Testing six moments of four fermion modes

The c are fermion operators, and n = c†c. Does any state have these means?
  (a) ⟨n₁n₃⟩ = 0.45, ⟨n₂n₄⟩ = 0.2, ⟨n₃n₄⟩ = 0.45, ⟨n₃c†₁c₄⟩ = 0.05, ⟨n₄c†₂c₃⟩ = 0.1, ⟨c†₁c†₃c₄c₂⟩ = 0.3
  (b) ⟨n₁n₃⟩ = 0.2, ⟨n₂n₄⟩ = 0.45, ⟨n₃n₄⟩ = 0.2, ⟨n₃c†₁c₄⟩ = 0.2, ⟨n₄c†₂c₃⟩ = −0.3, ⟨c†₁c†₃c₄c₂⟩ = 0.2
  (c) ⟨n₁n₃⟩ = 0.05, ⟨n₂n₄⟩ = 0.05, ⟨n₃n₄⟩ = 0.2, ⟨n₃c†₁c₄⟩ = 0.1, ⟨n₄c†₂c₃⟩ = 0.1, ⟨c†₁c†₃c₄c₂⟩ = −0.05
  (d) ⟨n₁n₃⟩ = 0.16, ⟨n₂n₄⟩ = 0.1, ⟨n₃n₄⟩ = 0.34, ⟨n₃c†₁c₄⟩ = −0.08, ⟨n₄c†₂c₃⟩ = 0.1, ⟨c†₁c†₃c₄c₂⟩ = −0.1

(a) For A = x₁·c₃c₁ + x₂·c₄c₂ + x₃·c₄c₃ with real x, every state has ⟨A†A⟩ = xᵀMx ≥ 0 (the D condition). Here Mᵢⱼ is the real part of ⟨Oᵢ†Oⱼ⟩, for the operators O in A. The given means are real, so the adjoint of each operator has the same mean:
  M₁₁ = ⟨n₁n₃⟩; M₁₂ = ⟨c†₁c†₃c₄c₂⟩; M₁₃ = −⟨n₃c†₁c₄⟩
  M₂₂ = ⟨n₂n₄⟩; M₂₃ = ⟨n₄c†₂c₃⟩
  M₃₃ = ⟨n₃n₄⟩
With the given numbers, M = [[0.45, 0.3, −0.05], [0.3, 0.2, 0.1], [−0.05, 0.1, 0.45]]. No principal 2 × 2 minor is negative. Completing squares,
  20xᵀMx = (3x₁ + 2x₂ + x₃)² + 2(−x₁ + 2x₃)² − 2x₁².

The squared forms are independent, so a negative coefficient makes xᵀMx negative for some x, and no state has these means. For example, A = 2c₃c₁ − 3c₄c₂ + c₄c₃ demands 4⟨n₁n₃⟩ + 9⟨n₂n₄⟩ + ⟨n₃n₄⟩ − 4⟨n₃c†₁c₄⟩ − 6⟨n₄c†₂c₃⟩ − 12⟨c†₁c†₃c₄c₂⟩ ≥ 0, but 4·0.45 + 9·0.2 + 0.45 − 4·0.05 − 6·0.1 − 12·0.3 = −0.35.

(b) With the given numbers, M = [[0.2, 0.2, −0.2], [0.2, 0.45, −0.3], [−0.2, −0.3, 0.2]]. Completing squares,
  20xᵀMx = 4(x₁ + x₂ − x₃)² + (1/5)(5x₂ − 2x₃)² − (4/5)x₃².

No state has these means: A = c₃c₁ + c₄c₂ + 2c₄c₃ demands ⟨n₁n₃⟩ + ⟨n₂n₄⟩ + 4⟨n₃n₄⟩ − 4⟨n₃c†₁c₄⟩ + 4⟨n₄c†₂c₃⟩ + 2⟨c†₁c†₃c₄c₂⟩ ≥ 0, but 0.2 + 0.45 + 4·0.2 − 4·0.2 + 4·(−0.3) + 2·0.2 = −0.15.

(c) With the given numbers, M = [[0.05, −0.05, −0.1], [−0.05, 0.05, 0.1], [−0.1, 0.1, 0.2]]. Completing squares,
  20xᵀMx = (x₁ − x₂ − 2x₃)².

No square has a negative coefficient, which proves nothing by itself. But the means are those of 3|1100⟩ + |1010⟩ + 2|1001⟩ + |0110⟩ − |0101⟩ − 2|0011⟩ (created in the order of the modes), of squared norm 20.

(d) With the given numbers, M = [[0.16, −0.1, 0.08], [−0.1, 0.1, 0.1], [0.08, 0.1, 0.34]]. Completing squares,
  50xᵀMx = 5(−x₁ + x₂ + x₃)² + 3(x₁ + 3x₃)² − 15x₃².

No state has these means: A = c₃c₁ + 2c₄c₂ − c₄c₃ demands ⟨n₁n₃⟩ + 4⟨n₂n₄⟩ + ⟨n₃n₄⟩ + 2⟨n₃c†₁c₄⟩ − 4⟨n₄c†₂c₃⟩ + 4⟨c†₁c†₃c₄c₂⟩ ≥ 0, but 0.16 + 4·0.1 + 0.34 + 2·(−0.08) − 4·0.1 + 4·(−0.1) = −0.06.